Order of two Bloch levels at Γ in a rectangular lattice with plane group p2gg

A particle in the infinite continuum has H = −∇² + V, with

V = −0.6 C₁ − 0.4 C₂ + 0.4 C₃
C₁ = cos x cos y
C₂ = cos 2x
C₃ = sin 2x sin y

The coordinates are the phases bᵢ·r of the cell's reciprocal basis, so ∇² = ∂x² + 1.5∂y², with energies in units of ħ²b₁²/2m. Reciprocal vectors G = (h, j) have integer entries, and |G|² = h² + 1.5j².

At Bloch vector k = (0, 0), sector A is odd under (x, y) → (−x + π, y + π) and (x + π, −y + π). Sector B is even under (−x + π, y + π), and odd under (−x, −y). Bound their lowest levels, E_A and E_B, and Δ = E_B − E_A.

Bounds are rounded outwards (lower ones down, upper ones up). Percentages and bounds on Δ come from the printed numbers.

Term by term V ≥ −(0.6×1 + 0.4×1 + 0.4×1) = −1.4, and subdividing the cell proves V ≥ v = −1.01.

Sector A has symmetrized waves of kinetic energy 1, 1.5, 2.5, …, of which eight are needed.

function | kinetic energy t | mean square
f₁ = cos x | 1 | 1/2
f₂ = cos y | 1.5 | 1/2
f₃ = sin x sin y | 2.5 | 1/4
f₄ = cos 2x cos y | 5.5 | 1/4
f₅ = cos x cos 2y | 7 | 1/4
f₆ = cos 3x | 9 | 1/2
f₇ = sin 2x sin 2y | 10 | 1/4
f₈ = sin 3x sin y | 10.5 | 1/4

C₁f₁ = (1/2) f₂ + (1/2) f₄
C₂f₁ = (1/2) f₁ + (1/2) f₆
C₃f₁ = (1/2) f₃ + (1/2) f₈
Vf₁ = −0.2 f₁ − 0.3 f₂ + 0.2 f₃ − 0.3 f₄ − 0.2 f₆ + 0.2 f₈
C₁f₂ = (1/2) f₁ + (1/2) f₅
C₂f₂ = f₄
C₃f₂ = (1/2) f₇
Vf₂ = −0.3 f₁ − 0.4 f₄ − 0.3 f₅ + 0.2 f₇

So f₁ has energy θ = 1 − 0.2 = 0.8, and squared couplings (after normalization) w₂ = 0.3² = 0.09, w₃ = 0.2²/2 = 0.02, w₄ = 0.3²/2 = 0.045, w₆ = 0.2² = 0.04 and w₈ = 0.2²/2 = 0.02. Orthogonal to f₁ and f₂, H ≥ t + v ≥ 2.5 − 1.01 = 1.49. So E = 0.637 is a lower bound if the Schur complement of H − E on f₁ and f₂ is nonnegative. Each other function lowers that by at most the product of its couplings over t + v − E, which leaves 1/2 × [[a, b], [b, c]], with
a = 0.163 − 0.02/0.853 − 0.045/3.853 − 0.04/7.353 − 0.02/8.853 ≥ 0.1201
c = 0.863 − 0.08/3.853 − 0.045/5.353 − 0.02/8.353 ≥ 0.8314
|b| = |−0.3 − 0.06/3.853| ≤ 0.3156
As a > 0 and ac ≥ b², E_A ≥ 0.637. From above, f₁ + u f₂ has energy (0.8 − 0.6 u + 1.5 u²)/(1 + u²), and u = 0.37 gives E_A ≤ 0.690.

Sector B starts at t = 1, 2.5, 5.5, …, of which nine are needed.

function | t | mean square
g₁ = sin x | 1 | 1/2
g₂ = cos x sin y | 2.5 | 1/4
g₃ = sin 2x cos y | 5.5 | 1/4
g₄ = sin 2y | 6 | 1/2
g₅ = sin x cos 2y | 7 | 1/4
g₆ = sin 3x | 9 | 1/2
g₇ = cos 2x sin 2y | 10 | 1/4
g₈ = cos 3x sin y | 10.5 | 1/4
g₉ = sin 3x cos 2y | 15 | 1/4

C₁g₁ = (1/2) g₃
C₂g₁ = −(1/2) g₁ + (1/2) g₆
C₃g₁ = (1/2) g₂ − (1/2) g₈
Vg₁ = 0.2 g₁ + 0.2 g₂ − 0.3 g₃ − 0.2 g₆ − 0.2 g₈
C₁g₂ = (1/4) g₄ + (1/4) g₇
C₂g₂ = (1/2) g₂ + (1/2) g₈
C₃g₂ = (1/4) g₁ − (1/4) g₅ + (1/4) g₆ − (1/4) g₉
Vg₂ = 0.1 g₁ − 0.2 g₂ − 0.15 g₄ − 0.1 g₅ + 0.1 g₆ − 0.15 g₇ − 0.2 g₈ − 0.1 g₉

Here θ = 1 + 0.2 = 1.2, and w₂ = 0.2²/2 = 0.02, w₃ = 0.3²/2 = 0.045, w₆ = 0.2² = 0.04 and w₈ = 0.2²/2 = 0.02. Keeping g₁ and g₂, with E = 1.16 below 5.5 − 1.01:
a = 0.04 − 0.045/3.33 − 0.04/6.83 − 0.02/8.33 ≥ 0.01822
c = 0.57 − 0.0225/3.83 − 0.005/4.83 − 0.01/6.83 − 0.01125/7.83 − 0.02/8.33 − 0.005/12.83 ≥ 0.55739
|b| = |0.1 + 0.02/6.83 − 0.02/8.33| ≤ 0.10053
As a > 0 and ac ≥ b², E_B ≥ 1.16. From above, g₁ + u g₂ has energy (1.2 + 0.2 u + 1.15 u²)/(1 + 0.5 u²), and u = −0.18 gives E_B ≤ 1.1822.

So far 0.47 ≤ Δ ≤ 0.5452, which already puts A lower. Now let P project on a sector's n functions of least kinetic energy, listed above or not. Ritz's upper bound ignores the rest. Schur's lower bound keeps the couplings to them, but lowers V to −1.01 among them. Aronszajn's lowers W = V + 1.01 ≥ 0 to WP(PWP)⁻¹PW, and also bounds the second level, which Temple's inequality needs.

sector | n | Ritz (upper) | Schur | Aronszajn | Temple | (upper − best lower)/splitting | time
A | 1 | 0.80 | 0.29 | 0.38 | −0.55 | 82% | 3 ms
A | 3 | 0.681 | 0.649 | 0.651 | 0.516 | 5.9% | 3 ms
A | 7 | 0.6564 | 0.6539 | 0.6539 | 0.6334 | 0.49% | 3 ms
A | 17 | 0.6541978 | 0.6541961 | 0.6541961 | 0.6541532 | 0.00033% | 3 ms
B | 1 | 1.200 | 1.123 | 1.127 | 0.849 | 14% | 3 ms
B | 3 | 1.1719 | 1.1624 | 1.1626 | 1.1126 | 1.8% | 3 ms
B | 7 | 1.1651 | 1.1634 | 1.1634 | 1.1531 | 0.33% | 3 ms
B | 17 | 1.1636157 | 1.1636138 | 1.1636138 | 1.1635750 | 0.00037% | 3 ms

Hence 0.5094160 ≤ Δ ≤ 0.5094196, and A is lower. Among all the levels at this k (uncertified), E_A is band 2 and E_B is band 3.

First-order perturbation theory gives Δ = 0.4. Second order gives 0.8 − 0.09/0.5 − 0.02/1.5 − 0.045/4.5 − 0.04/8 − 0.02/9.5 ≈ 0.5896 for A, which is provably too low, by about 13% of |Δ|. For B it gives 1.2 − 0.02/1.5 − 0.045/4.5 − 0.04/8 − 0.02/9.5 ≈ 1.1696, which is provably too high, by about 1.2% of |Δ|.

Against E_B ≈ 1.163614 (from a more precise calculation), at n = 7 the Ritz value, 1.165036, is 0.001422 too high and the Schur bound, 1.163443, is 0.000171 too low. The omitted part of the state has mean kinetic energy 11 and mean potential −0.01 (uncertified), where the bound assumes −1.01. Giving every omitted function the least of their kinetic energies, 10.5, makes the Schur bound 1.163421, which multiplies its error by 1.1. Using the floor −1.4 instead makes the Schur bound 1.163365, which multiplies its error by 1.5.